The fourth electron miniband of a GaAs/AlGaAs superlattice with ten layers in 24.3 nm

At zero in-plane momentum, an electron's envelope u(z) has H = −(d/dz) p (d/dz) + V, with p = (38.1/m) meV nm² for a relative mass m. These model layers repeat without end:

layer | material | d (nm) | V (meV) | m
1 | Al0.4Ga0.6As | 2.5 | 330 | 0.1
2 | GaAs | 3.5 | 0 | 0.067
3 | Al0.2Ga0.8As | 0.8 | 165 | 0.084
4 | GaAs | 2.5 | 0 | 0.067
5 | Al0.3Ga0.7As | 2.5 | 250 | 0.092
6 | GaAs | 3 | 0 | 0.067
7 | Al0.3Ga0.7As | 2.5 | 250 | 0.092
8 | GaAs | 2.5 | 0 | 0.067
9 | Al0.3Ga0.7As | 2 | 250 | 0.092
10 | GaAs | 2.5 | 0 | 0.067

Enclose miniband 4 for all Bloch vectors, in meV.

All bounds are rounded outwards (lower ones down, upper ones up). Widths, gaps and percentages come from the printed bounds.

A free (Neumann) cut lets u jump, so it can only lower the levels. A hard (Dirichlet) one forces u = 0, and can only raise them. Neither leaves any dependence on the Bloch vector. Cutting all ten interfaces leaves boxes with levels V + p(jπ/d)², from j = 0 if free and j = 1 if hard. Here p ≈ 381.0, 568.66, 453.6, 568.66, 414.13, 568.66, 414.13, 568.66, 414.13, 568.66 and pπ²/d² ≈ 601.7, 458.2, 6995, 898.0, 654.0, 623.6, 654.0, 898.0, 1022, 898.0. Rounded outwards, the free levels start 0, 0, 0, 0, 0 and the hard ones 459, 624, 898, 898, 898.

Cutting through the middles of layers 1, 3, 5, 7 and 9 leaves five wells.

between layers | lowest free levels ≥ | lowest hard levels ≤
1 and 3 | 61.1, 373.0 | 202.5, 827.5
3 and 5 | 73.7, 467.0 | 308.9
5 and 7 | 94.8, 368.0 | 180.1, 743.6
7 and 9 | 103.4, 433.5 | 233.8, 972.2
9 and 1 | 115.6 | 235.1, 979.8

Sorted, these put miniband 4 in [103.4, 235.1] and miniband 5 above 115.6, which doesn't separate them.

Each level is certified by a count. A layer's solution with end values u and w gives ⟨H − E⟩ = a(u² + w²) − 2buw, where q = √(|E − V|/p), a = pq cot qd and b = pq/sin qd (hyperbolic if E < V). Adding these forms gives an exact Schur complement, a cyclic matrix in which neighbouring interfaces couple by −b (the last by +b if u is antiperiodic). So the levels below E number Σ ⌊qd/π⌋, over layers with E > V, plus that matrix's negative pivots (Wittrick–Williams).

By Floquet theory the bottom of miniband 4 is the fourth antiperiodic level. At E = 187, with p and q unrounded in the later columns:

layer | E − V | q | qd | a | b
1 | −143 | 0.6126 | 1.532 | 256.304 | 105.872
2 | 187 | 0.5735 | 2.007 | −152.040 | 359.799
3 | 22 | 0.2202 | 0.176 | 561.085 | 569.908
4 | 187 | 0.5735 | 1.434 | 45.014 | 329.188
5 | −63 | 0.3900 | 0.975 | 215.100 | 142.048
6 | 187 | 0.5735 | 1.720 | −49.136 | 329.777
7 | −63 | 0.3900 | 0.975 | 215.100 | 142.048
8 | 187 | 0.5735 | 1.434 | 45.014 | 329.188
9 | −63 | 0.3900 | 0.780 | 247.454 | 187.466
10 | 187 | 0.5735 | 1.434 | 45.014 | 329.188

From the interface before layer 1, the diagonal is 301.318, 104.264, 409.045, 606.099, 260.114, 165.964, 165.964, 260.114, 292.468, 292.468 and the corner entry 329.188. These rounded entries have pivots 301, 67.1, −1521, 820, 128, 8.2, −13096, 262, −122, 1.2, of the same signs as the exact ones, so the count is 0 + 3 = 3 and the bottom is above 187.

The top of miniband 4 is the fourth periodic level. At E = 203.2:

layer | E − V | q | qd | a | b
1 | −126.8 | 0.5769 | 1.442 | 245.82 | 110.07
2 | 203.2 | 0.5978 | 2.092 | −195.27 | 392.02
3 | 38.2 | 0.2902 | 0.232 | 556.74 | 572.09
4 | 203.2 | 0.5978 | 1.494 | 26.01 | 340.92
5 | −46.8 | 0.3362 | 0.840 | 202.93 | 147.65
6 | 203.2 | 0.5978 | 1.793 | −76.92 | 348.52
7 | −46.8 | 0.3362 | 0.840 | 202.93 | 147.65
8 | 203.2 | 0.5978 | 1.494 | 26.01 | 340.92
9 | −46.8 | 0.3362 | 0.672 | 237.36 | 192.25
10 | 203.2 | 0.5978 | 1.494 | 26.01 | 340.92

From the interface before layer 1, the diagonal is 271.83, 50.55, 361.47, 582.75, 228.94, 126.01, 126.01, 228.94, 263.37, 263.37 and the corner entry −340.92. These rounded entries have pivots 272, 6.0, −25337, 596, 33.8, −519, 360, 168, −427, −1.8, of the same signs as the exact ones, so the count is 0 + 4 = 4 and the top is below 203.2.

Bisecting on the same count gives the levels for each choice of cut:

cut at | bottom ≥ | top ≤ | excess over the last row's width | time
every interface | 0 | 898 | 5488% | –
every barrier | 103.4 | 235.1 | 720% | 1.3 s
middle of layer 1 only | 186.1 | 213.2 | 69% | 0.2 s on average
middle of layer 2 only | 146.0 | 203.2 | 256% | –
middle of layer 3 only | 145.5 | 210.7 | 306% | –
middle of layer 4 only | 171.8 | 204.2 | 102% | –
middle of layer 5 only | 181.2 | 204.1 | 43% | –
middle of layer 6 only | 145.4 | 215.1 | 334% | –
middle of layer 7 only | 178.9 | 209.0 | 87% | –
middle of layer 8 only | 171.2 | 218.5 | 194% | –
middle of layer 9 only | 145.5 | 203.4 | 260% | –
middle of layer 10 only | 165.3 | 216.0 | 215% | –
no cut | 187.04 | 203.11 | – | 0.2 s

The free cut in layer 3 loses about 42 at the bottom. Adding γu² just after it and subtracting γu² just before it changes nothing in the uncut crystal, but makes the bound 178.31 at γ = 430, 187.04 at γ = 860 and 183.48 at γ = 1700 meV nm. These γ are chosen from the uncut crystal's edge state, as about half, once and twice its p(du/dz)/u ≈ 862 there.

With no cut, the bottom is also at most 187.05 and the top at least 203.10, so the width lies in [16.05, 16.07]. Miniband 3 ends in [142.99, 143.00], so the gap below lies in [44.04, 44.06]. Miniband 5 starts in [218.50, 218.51], so the gap above lies in [15.39, 15.41].